A negative trion: from a local energy fitted at a few configurations to a proof

Particles 1, 2 and 3 move with masses 1, 1 and 2 and charges −1, −1 and 1, and their centre of mass is at rest. The distances of 1 and 2 from 3 are a and b, and from each other u. Throughout, ∇² stands for Σ∇ᵢ²/mᵢ and ∇f·∇g for Σ∇ᵢf·∇ᵢg/mᵢ, summed over the moving particles. E is the ground-state energy. In units with ħ = 1, in which the Coulomb energy of unit charges at unit distance is 1,
  H = −∇²/2 + V, with V = −1/a − 1/b + 1/u.
A large variational calculation gives E ≈ −0.34837 (computed), and the continuum starts at −1/3. The task is to prove a lower bound without a basis set.

Use Hylleraas's coordinates s = a + b, t = a − b and u. Let p = ab, and let c = (a² + b² − u²)/(2ab) be the cosine of the angle at 3. So V = 1/u − s/p, and the configurations are |t| ≤ u ≤ s. The lowest state is unique and has no nodes, so it is a function of s, t and u that is even in t. With Δ = ∇²,
  |∇s|² = 3 + c, |∇t|² = 3 − c, |∇u|² = 2, ∇s·∇t = 0, ∇s·∇u = s(1 − c)/u, ∇t·∇u = t(1 + c)/u, Δs = 3s/p, Δt = −3t/p, Δu = 4/u.

The local energy of φ = exp(−S) is
  W = Hφ/φ = V + ΔS/2 − |∇S|²/2.
For any state ψ of this form, integration by parts gives ⟨ψ|H − W|ψ⟩ = ∫|∇ψ − ψ∇φ/φ|²/2 ≥ 0, so E ≥ inf W (Barta's inequality). Here S must be finite inside the region. It may have cusps, but no kink across a surface, which would add a delta function to W. It is easy to choose the coefficients that maximize the lowest W on a sample of configurations, but that proves nothing, since the optimum tends to push W down wherever it is not sampled. So minimize W numerically to find a counterexample, a simple configuration where W is lower, add it to the sample, and optimize again. The coefficients are rounded one at a time, optimizing the rest again. Rounding can lower W a little. The final bound is a round number just below inf W, and its gap to E comes from the printed numbers. Where W can diverge, the constraint is that its leading coefficient is not negative. Limits are for ε → 0⁺.

Take S = αs + βu + γ(a²/(10 + a) + b²/(10 + b)) + δt²/u, for which
  ∂S/∂s = α + γa/(10 + a) − γa²/(2(10 + a)²) + γb/(10 + b) − γb²/(2(10 + b)²),
  ∂S/∂t = 2δt/u + γa/(10 + a) − γa²/(2(10 + a)²) − γb/(10 + b) + γb²/(2(10 + b)²),
  ∂S/∂u = β − δt²/u²,
  ΔS = −4δt²(1 + c)/u³ + 2(2β + 3δ)/u + 3αs/p − 6δt²/(up) − 2δc/u + 9γ/(10 + a) − 9γa/(10 + a)² + 3γa²/(10 + a)³ + 9γ/(10 + b) − 9γb/(10 + b)² + 3γb²/(10 + b)³.
The last two terms of S were picked by scanning about 55 simple ones, with constants sized from the variational wave function. That scan already optimized S over all configurations, and proved E ≥ −0.414 with
  S = 0.571s − 0.02u − 0.24(a²/(10 + a) + b²/(10 + b)) − 0.08t²/u.
Here the coefficients are found again from a sample, and the known optimum's gap to E sets how finely to round, and when to stop.

Begin with a sample of typical configurations, drawn at random from the variational wave function and moved to the nearest points of a coarse grid:
  s = 8.4, t = 2, u = 8 (143° apart as seen from 3): W ≈ −0.38 + 0.757α + 0.25β + 0.471γ + 0.382δ − (1.05α + 0.903β + 0.521γ − 0.0564δ)² − (0.43β + 0.00405γ + 0.00184δ)² − (0.0972γ + 0.689δ)²
  s = 7, t = 4, u = 5 (63° apart as seen from 3): W ≈ −0.6485 + 1.273α + 0.4β + 0.542γ − 1.027δ − (1.314α + 0.2905β + 0.5439γ − 0.1859δ)² − (0.9569β + 0.1033γ + 0.3605δ)² − (0.1615γ + 1.52δ)²
  s = 8, t = 2, u = 6 (94° apart as seen from 3): W ≈ −0.3667 + 0.8α + 0.3333β + 0.4835γ + 0.3432δ − (1.211α + 0.5872β + 0.5836γ − 0.06524δ)² − (0.8095β + 0.01415γ + 0.03818δ)² − (0.09008γ + 0.8155δ)²
  s = 7, t = 4, u = 6 (102° apart as seen from 3): W ≈ −0.682 + 1.27α + 0.333β + 0.542γ − 0.551δ − (1.18α + 0.599β + 0.489γ − 0.266δ)² − (0.801β + 0.0557γ + 0.0813δ)² − (0.208γ + 1.63δ)²
  s = 5, t = 2, u = 4 (98° apart as seen from 3): W ≈ −0.7024 + 1.429α + 0.5β + 0.5969γ + 0.1071δ − (1.195α + 0.5976β + 0.4154γ − 0.1494δ)² − (0.8018β + 0.02772γ + 0.06682δ)² − (0.127γ + 1.225δ)²

Round 1. The best coefficients for the sample are about δ = −0.39, γ = 4.2, β = −0.22 and α = −1.288, and the lowest W in it is then −0.215. That is above the computed E, so W must be lower somewhere else.
A counterexample is s = 2ε, t = ε, u = 2ε (both at 3, in line on opposite sides of 3), where
  εW → 4α + β − 13/6.
With these coefficients that is −7.5, so W → −∞. Add it to the sample.

Round 2. The best coefficients for the sample are about δ = −0.076, γ = −0.19, β = −0.013 and α = 0.545, and the lowest W in it is then −0.398.
A counterexample is s = ε, t = 0, u = ε (both at 3, in line on opposite sides of 3), where
  εW → 6α + 2β + 4δ − 3.
With these coefficients that is −0.060, so W → −∞. Add it to the sample.

Round 3. The best coefficients for the sample are about δ = −0.062, γ = −0.22, β = −0.0044 and α = 0.543, and the lowest W in it is then −0.399.
A counterexample is s = 1.05, t = 1, u = 1.05 (in line on opposite sides of 3), where
  W ≈ −40.023 + 61.463α + 1.9048β + 0.81915γ − 107.69δ − (α + β + 0.091139γ − 0.90703δ)² − (0.12185γ + 2.6937δ)².
With these coefficients that is −0.528. Add it to the sample.

Round 4. The best coefficients for the sample are about δ = −0.063, γ = −0.22, β = −0.0051 and α = 0.544, and the lowest W in it is then −0.399.
A counterexample is s = 1, t = 0.8, u = 1 (in line on opposite sides of 3), where
  W ≈ −10.111 + 16.667α + 2β + 0.82084γ − 17.333δ − (α + β + 0.089012γ − 0.64δ)² − (0.098016γ + 2.2627δ)².
With these coefficients that is −0.483. Add it to the sample.

Round 5. The best coefficients for the sample are about δ = −0.066, γ = −0.22, β = −0.0073 and α = 0.55, and the lowest W in it is then −0.400.
A counterexample is s = 2002, t = 2000, u = 2000 (in line on the same side of 3), where
  W ≈ −1 + 1.501α + 0.001β + 0.3738γ − 3δ − (1.414α + 0.8298γ)² − (β + 0.4132γ + δ)².
With these coefficients that is −0.440. Add it to the sample.

Round 6. The best coefficients for the sample are about δ = −0.086, γ = −0.2, β = −0.018 and α = 0.564, and the lowest W in it is then −0.404.
A counterexample is s = 0.3, t = 0, u = 0.3 (in line on opposite sides of 3), where
  W ≈ −10 + 20α + 6.667β + 0.8737γ + 13.33δ − (α + β + 0.02934γ)².
With these coefficients that is −0.453. Add it to the sample.

Round 7. The best coefficients for the sample are about δ = −0.085, γ = −0.21, β = −0.021 and α = 0.57, and the lowest W in it is then −0.405.
No configuration is much lower now. With S = 0.57s − 0.021u − 0.21(a²/(10 + a) + b²/(10 + b)) − 0.085t²/u, the inequality W ≥ −0.42, with its denominators cleared, was verified rigorously for all configurations by Bernstein subdivision. That proves E ≥ −0.42, which leaves a gap of 0.072 to the computed E. This bound is worse than the −0.414 that the scan had already proved. Without rounding, the lowest W in the sample could reach −0.404 (computed). So no coefficients can give more than about that, and the rest of the gap needs more terms.